Lehmann's bounds on three ¹Σ⁺ levels of BeLiHe⁷⁺ (line with spacings R and 2R, R = 0.8 bohr)

Two electrons move in the continuum around fixed nuclei: Be, He and Li lie on a line in that order, with spacings R and 2R, where R = 0.8. In atomic units Ĥ = h₁ + h₂ + 1/r₁₂, with h = −∇²/2 − 4/r_Be − 2/r_He − 3/r_Li. Energies omit the nuclear repulsion, 8/0.8 + 6/1.6 + 12/2.4 = 18.75. The point group is C∞v, of whose rotations about the z axis only multiples of 45° are used to sort the states. In the sector ¹Σ⁺ (totally symmetric), the levels are E₀ ≤ E₁ ≤ …, with each multiplet counted once. Enclose the lowest few together.

Energy bounds are rounded outwards (lower ones and ρ down, upper ones up), and certified gaps are rounded up. Heights above E₀ and their percentages come from the printed bounds.

The states of h below −2.63 are counted by the eigenvalues above 1 of its Birman–Schwinger kernel. Expanding that in 1518 Sturmians, with a bound on the rest, shows that eigenvalue number 18 is at most 0.965, so there are only 17: 7×σ + 4×π + δ. Gaussian orbitals |i⟩ approximate those, and 3×σ + 2×π more allow for correlation. Bounds on their residuals prove h ≥ Σ eᵢ|i⟩⟨i| − 2.63(1 − P), where P projects on all 24. These are the main ones used below, with their radius about the centre of charge, their mean inverse distance from each kind of centre (which shows where they sit) and their e:

orbital | √⟨r²⟩ | ⟨1/r_Be⟩ | ⟨1/r_He⟩ | ⟨1/r_Li⟩ | e
1σ | 1.00 | 3.87 | 1.42 | 0.43 | −11.904
2σ | 1.20 | 0.82 | 1.31 | 1.96 | −7.661
3σ | 1.14 | 1.11 | 1.74 | 1.66 | −7.111
4σ | 1.7 | 1.04 | 0.86 | 0.48 | −4.443
5σ | 1.4 | 0.91 | 0.93 | 0.97 | −3.791
6σ | 2.0 | 0.69 | 0.75 | 0.54 | −3.476

Without repulsion a configuration has its bare energy, the sum of its e. A state with an electron outside P is only known to lie above −11.904 − 2.63 = −14.534, a ceiling on every bound from these orbitals. Bazley's projection restores part of the repulsion: by Cauchy–Schwarz, 1/r₁₂ is at least the operator that is (Q r₁₂ Q)⁻¹ on a set Q of configurations and 0 elsewhere, so that replacement lowers every level.

Alone in Q, a configuration is lifted by 1/⟨r₁₂⟩, which is less than its true ⟨1/r₁₂⟩, while the others stay at their bare energies. The lowest few are:

sector | configuration | bare | ⟨r₁₂⟩ | bare + 1/⟨r₁₂⟩ | ⟨1/r₁₂⟩
¹Σ⁺ | (1σ)² | −11.904 − 11.904 = −23.808 | 0.5647 | −22.04 | 2.42
¹Σ⁺ | 1σ 2σ | −11.904 − 7.661 = −19.565 | 1.756 | −19.00 | 0.849
¹Σ⁺ | 1σ 3σ | −11.904 − 7.111 = −19.015 | 1.476 | −18.34 | 1.15
¹Σ⁺ | 1σ 4σ | −11.904 − 4.443 = −16.347 | 1.364 | −15.61 | 1.03
¹Σ⁺ | 1σ 5σ | −11.904 − 3.791 = −15.695 | 1.705 | −15.11 | 0.870
¹Σ⁺ | 1σ 6σ | −11.904 − 3.476 = −15.380 | 1.941 | −14.86 | 0.682
¹Σ⁺ | (2σ)² | −7.661 − 7.661 = −15.322 | 1.202 | −14.49 | 1.22

That projection supplies a ρ ≤ Eₙ. Take the lowest n Ritz functions ψ of K correlated Gaussians, with upper bounds λ and residuals r = (Ĥ − λ)ψ. If their matrix of (Ĥ − x)(Ĥ − ρ) has k negative eigenvalues, then at least k levels lie between x and ρ, so Eₙ₋ₖ > x. That is Lehmann's bound. Even with half its kinetic energy, h is certified to stay above −23. So with T the electrons' kinetic energy and any s > 0, Ĥ + c ≥ (T + s)/2 for c = 46 + s/2. Dividing the product by Ĥ + c gives a weighted bound, in which (ρ + c)μ takes the place of ‖r‖² when x is near λ, for a certified μ ≥ 2⟨r|(T + s)⁻¹|r⟩. For comparison, "one by one" estimates the gap from applying that to single functions from the top down, each taking as its ρ the better of the result for the level above and Bazley's bound on it.

¹Σ⁺ has 10·11/2 (σ⊗σ) + 6·7/2 (π⊗π) + 1·2/2 (δ⊗δ) = 77 configurations. With Q made from the lowest orbitals:

orbitals | size of Q | E₀ ≥ | E₁ ≥ | E₂ ≥ | E₃ ≥
1 | 1 | −22.038 | −19.565 | −19.015 | −16.347
2 | 3 | −22.024 | −19.015 | −18.983 | −16.347
3 | 6 | −21.982 | −18.987 | −17.987 | −16.347
5 | 7 | −21.975 | −18.987 | −17.985 | −16.347
8 | 13 | −21.946 | −18.986 | −17.972 | −15.695
12 | 25 | −21.920 | −18.983 | −17.915 | −15.564
17 | 39 | −21.915 | −18.983 | −17.909 | −15.561
19 | 56 | −21.802 | −18.981 | −17.858 | −15.494
24 | 77 | −21.755 | −18.978 | −17.827 | −15.477

Take n = 3, ρ = −15.477, s = 10 and c = 51. In brackets is each Ritz value's gap to its weighted lower bound, with both rounded outwards:

K | λ₀ | λ₁ | λ₂ | seconds
12 | −21.411 (1.721) | −18.711 (4.105) | −17.481 (4.517) | 0.7
24 | −21.507 (0.336) | −18.909 (0.997) | −17.615 (1.705) | 1.4
48 | −21.527 (0.072) | −18.949 (0.178) | −17.667 (0.307) | 3.2
96 | −21.5320 (0.0095) | −18.955 (0.025) | −17.676 (0.044) | 8.6
192 | −21.53257 (0.00089) | −18.9568 (0.0021) | −17.6774 (0.0043) | 27
384 | −21.532623 (0.000093) | −18.95689 (0.00024) | −17.67758 (0.00051) | 100

At K = 384, the certified gaps compare with the estimates from the matrix's diagonal alone:

level | ‖r‖²/(ρ − λ) | unweighted gap | μ(ρ + c)/(ρ − λ) | weighted gap | one by one
E₀ | 1.86/6.055623 ≈ 0.31 | 0.32 | 1.56×10⁻⁵·35.523/6.055623 ≈ 9.2×10⁻⁵ | 0.000093 | 0.00019
E₁ | 1.55/3.47989 ≈ 0.45 | 0.45 | 2.23×10⁻⁵·35.523/3.47989 ≈ 0.00023 | 0.00024 | 0.00058
E₂ | 1.55/2.20058 ≈ 0.70 | 0.70 | 3.09×10⁻⁵·35.523/2.20058 ≈ 0.00050 | 0.00051 | 0.00050

level | leading configurations (uncertified) | best enclosure | height above E₀
E₀ | (1σ)² 97% | [−21.532716, −21.532623] | —
E₁ | 1σ 2σ 80%, 1σ 3σ 19% | [−18.95713, −18.95689] | [2.575493, 2.575826] (±0.0065%)
E₂ | 1σ 3σ 78%, 1σ 2σ 18% | [−17.67809, −17.67758] | [3.854533, 3.855136] (±0.0078%)